Extinction rate of branching run-and-tumble particles

Each site of an infinite chain is empty (0) or holds a particle (moving right, R, or left, L). Strings of adjacent sites change as follows:
R → 0 and L → 0 at rate 1 each
R0 → 0R and 0L → L0 at rate 1.5 each
R → L and L → R at rate 1 each
R0 → RR and 0L → LL at rate 0.5 each
RL → 00 at rate 0.5
Bound the gap α above the empty state: the supremum of the rates at which the mean particle number decays exponentially from every finite start.

Bounds are rounded outwards (lower ones down, upper ones up). Percentages come from the printed bounds.

Let [w] count the occurrences of a pattern w, with * for any site, and let a prime denote the expected rate of change. Empty sites can be eliminated, as in [R0] = [R] − [RL] − [RR]. Then
[L]′ = −1.5[L] + [R] − 0.5[LL] − [RL]
[R]′ = [L] − 1.5[R] − [RL] − 0.5[RR]
[LL]′ = 0.5[L] − 6[LL] + [LR] + 0.5[RL] + 2[L*L] − 0.5[LLL] − 2[LRL] + [RLL]
[LR]′ = [LL] − 7[LR] + [RR] + 1.5[LLR] + [LRL] + 1.5[LRR] + [RLR]
[RL]′ = [LL] − 4.5[RL] + [RR] + 4[R*L] − 4[RLL] − 4[RRL]
[RR]′ = 0.5[R] + [LR] + 0.5[RL] − 6[RR] + 2[R*R] − 2[RLR] + [RRL] − 0.5[RRR]

Lower bounds. These equations need not close. It is enough to find a combination F, at least a multiple of the particle number, with F′ ≤ −γF in every finite configuration; then α ≥ γ.
- F = [L] + [R] has F′ = −0.5[L] − 0.5[R] − 0.5[LL] − 2[RL] − 0.5[RR]. On the configurations R, L, RR, RL, LR, LL, −F′/F is 0.50, 0.50, 0.75, 1.50, 0.50, 0.75. In general −F′ − 0.5F = 0.5[RR] + 2[RL] + 0.5[LL] ≥ 0, so α ≥ 0.5.
- F = 20[L] + 20[R] − 4[LL] − [LR] − 11[RL] − 4[RR] = 12[R] + 16[L] + [0R] + 4[0L] + 7[R0] + 4[RR] has F′ = −12[L] − 12[R] + 2[LL] − [LR] + 5.5[RL] + 2[RR] − 8[L*L] + 2[LLL] − 1.5[LLR] + 7[LRL] − 1.5[LRR] − 44[R*L] − 8[R*R] + 40[RLL] + 7[RLR] + 40[RRL] + 2[RRR]. On the configurations R, L, RR, RL, LR, LL, −F′/F is 0.60, 0.60, 0.61, 0.64, 0.64, 0.61. In general −F′ − 0.6F = 0.4[RR] + 1.1[RL] + 1.6[LR] + 0.4[LL] + 8[R0R] + 44[R0L] + 6[RRR] + 4[RRL] + [RLR] + 4[RLL] + 8[L0L] + 1.5[LRR] + [LRL] + 1.5[LLR] + 6[LLL] ≥ 0, so α ≥ 0.6.

Upper bounds. Ending the process once its particles span more than 2 sites only speeds the decay. The shapes R, L, RR, RL, LR, LL then have the generator G = [[−2.5,1,0.5,0,0,0], [1,−2.5,0,0,0,0.5], [2,0,−6,1,1,0], [1,1,1,−4.5,0,1], [1,1,1,0,−8,1], [0,2,0,1,1,−6]]. The vector f = (14, 14, 10, 14, 7, 10) has −Gf = (16, 16, 11, 15, 8, 11) ≤ 1.15f, so α ≤ 1.15. Widths 1, 2, 3, 5, 7 with f optimized give 1.50, 1.14, 0.936, 0.770, 0.707 (the last in 2 s).

An F with F′ ≥ −γF likewise gives α ≤ γ. Linear programs over the patterns up to each length, verified in integers, give:
length | α ≥ | α ≤ | seconds
1 | 0.500 | 1.50 | 0.2
2 | 0.605 | 1.10 | 0.2
3 | 0.635 | 0.923 | 0.3
4 | 0.644 | 0.826 | 0.8
5 | 0.647 | 0.766 | 8

So 0.647 ≤ α ≤ 0.707, a width of 8.5% of the upper bound. Counts of single sites reach 71% of the upper bound.